Ternary alloy on the diamond lattice: how to share the energy among clusters

The infinite diamond lattice has sites (0,0,0), (1,1,1), repeated with periods (2,2,0), (2,0,2) and (0,2,2), with metric R² = x² + y² + z². Each site holds an atom X, Y or Z. An X or Y has the energy −μ, and a pair of them has V, labelled by its symmetry class and species. Z has no energy.

class | R² | example | pairs per site
1 | 3 | (0,0,0) to (1,1,1) | 2
2 | 8 | (0,0,0) to (2,2,0) | 6

Bound the ground-state energy per site, E₀, for (V₁_XX, V₁_YY, V₁_XY, V₂_XX, V₂_YY, V₂_XY, μ_X, μ_Y) = (6, −3, 5, 1, 2, −1, 2, 11), (10, −1, 2, 2, 4, −1, 20, 4) and (4, 3, 3, 2, 3, −1, 20, 8).

With θ and P the fractions of sites and of ordered pairs that hold those species, the energy per site is E = 2V₁_XX P₁_XX + 2V₁_YY P₁_YY + 4V₁_XY P₁_XY + 6V₂_XX P₂_XX + 6V₂_YY P₂_YY + 12V₂_XY P₂_XY − μ_X θ_X − μ_Y θ_Y. If a cluster's energy ε averages to E over its symmetry images, then E₀ ≥ min ε. Equal shares divide each coefficient by the number of such terms in the cluster. Optimized shares, from a linear program, move weight between terms that are congruent under the lattice's symmetries. Consistent marginals also allow differences of congruent products that are not in H, which average to zero too. Every bound is checked exactly on all states. The clusters need not be nested, and a site's letter also stands for its value.

sites | cluster | terms in θ_X, θ_Y, P₁_XX, P₁_YY, P₁_XY, P₂_XX, P₂_YY, P₂_XY | states up to symmetry
5 | a (0,0,0), b (2,2,0), c (1,1,1), d (2,0,2), e (0,2,2) | 5, 5, 4, 4, 8, 6, 6, 12 | 45
6 | a (1,−1,−1), b (2,−2,0), c (0,0,0), d (3,−1,1), e (1,1,1), f (2,0,2) | 6, 6, 6, 6, 12, 6, 6, 12 | 92
8 | a (1,−1,−1), b (3,1,−1), c (2,−2,0), d (0,0,0), e (3,−1,1), f (1,1,1), g (0,−2,2), k (2,0,2) | 8, 8, 6, 6, 12, 12, 12, 24 | 771

For (6, −3, 5, 1, 2, −1, 2, 11), take species X at (0,0,0), (1,5,5); species Z at (0,4,0), (1,1,1), (1,5,1), (0,0,4), (0,4,4), (1,1,5); otherwise species Y, with periods (4,−2,−2), (2,6,0), (2,0,6) (24-site cell). Its moments (θ_X, θ_Y, P₁_XX, P₁_YY, P₁_XY, P₂_XX, P₂_YY, P₂_XY) are (1/12, 2/3, 0, 1/2, 1/48, 0, 29/72, 5/72), so E₀ ≤ −73/12. The table gives a lowest state of each cluster under equal shares, and its lower bounds. Gaps, in brackets, are relative to the ordering energy (a uniformly random configuration’s energy minus this one’s), −7/9 + 73/12 = 191/36. An entry “same” repeats the bound to its left.

sites | lowest state | equal | optimized | marginals
5 | XYYYY | −41/5 (40%) | −43/7 (1.1%) | same
6 | ZXYZYY | −47/6 (33%) | same | same
8 | YXYYYYXY | −47/4 (107%) | −109/15 (22%) | −34/5 (14%)

So −43/7 ≤ E₀ ≤ −73/12. On 5 sites equal shares pick XYYYY, which, averaged over the cluster's symmetries, gives ⟨cˣ⟩ = 0 but ⟨aˣ⟩ = 1/4 (aˣ is 1 if a holds X, and otherwise 0), although these are congruent. On 8 sites optimized shares still allow ZZXYZYYY (2/5), ZYXYZYYY (2/5), YZYYYYZY (1/15) and YXYYYYXY (2/15), which give ⟨aʸkʸ⟩ = 1/5 but ⟨aʸgʸ⟩ = 4/15.

For (10, −1, 2, 2, 4, −1, 20, 4), take species Y where x − 2z ≡ 0, 1 mod 9; species X for 3, 5, 7; otherwise species Z (18-site cell). Its moments are (1/3, 2/9, 0, 1/18, 1/18, 4/27, 0, 1/9), so E₀ ≤ −61/9. Gaps, in brackets, are relative to the ordering energy, −22/9 + 61/9 = 13/3.

sites | lowest state | equal | optimized | marginals
5 | XXZXY | −49/5 (70%) | −55/8 (2.2%) | same
6 | ZZXXYY | −9 (51%) | same | same
8 | ZXZXXYXY | −10 (74%) | −233/30 (23%) | −85/12 (7.1%)

So −55/8 ≤ E₀ ≤ −61/9. On 8 sites optimized shares still allow ZZZXXYZY (1/10), ZZZXXYXY (9/20), ZXXXZYZY (3/20), ZXXXZYYX (1/10) and ZYZXXZYZ (1/5), which give ⟨aˣkˣ⟩ = 1/4 but ⟨aˣgˣ⟩ = 7/40.

For (4, 3, 3, 2, 3, −1, 20, 8), take species Z at (2,0,−6), (1,1,−3), (0,0,0), (3,3,1), (2,2,4), (1,3,7); species Y at (0,0,−4), (−1,1,−1), (−2,2,0), (1,1,1), (2,0,2), (1,1,5), (2,0,6), (1,1,9); otherwise species X, with periods (0,4,0), (4,−2,−2), (6,2,12) (30-site cell). Its moments are (8/15, 4/15, 4/15, 1/15, 2/15, 19/90, 1/90, 17/90), so E₀ ≤ −41/5. Gaps, in brackets, are relative to the ordering energy, −40/9 + 41/5 = 169/45.

sites | lowest state | equal | optimized | marginals
5 | XXZXY | −53/5 (64%) | −41/5 | same
6 | ZXXXYY | −28/3 (30%) | same | same
8 | ZXXYYXXZ | −10 (48%) | −26/3 (12%) | −101/12 (5.8%)

So E₀ = −41/5. On 8 sites optimized shares still allow ZXXYYXXZ (1/2) and ZYXXXXZY (1/2), which give ⟨aˣcˣfˣ⟩ = 1/6 but ⟨aˣbˣcˣ⟩ = 0.

The linear programs for the two largest clusters took 0.05 s on 6 sites and 0.3 s on 8 sites.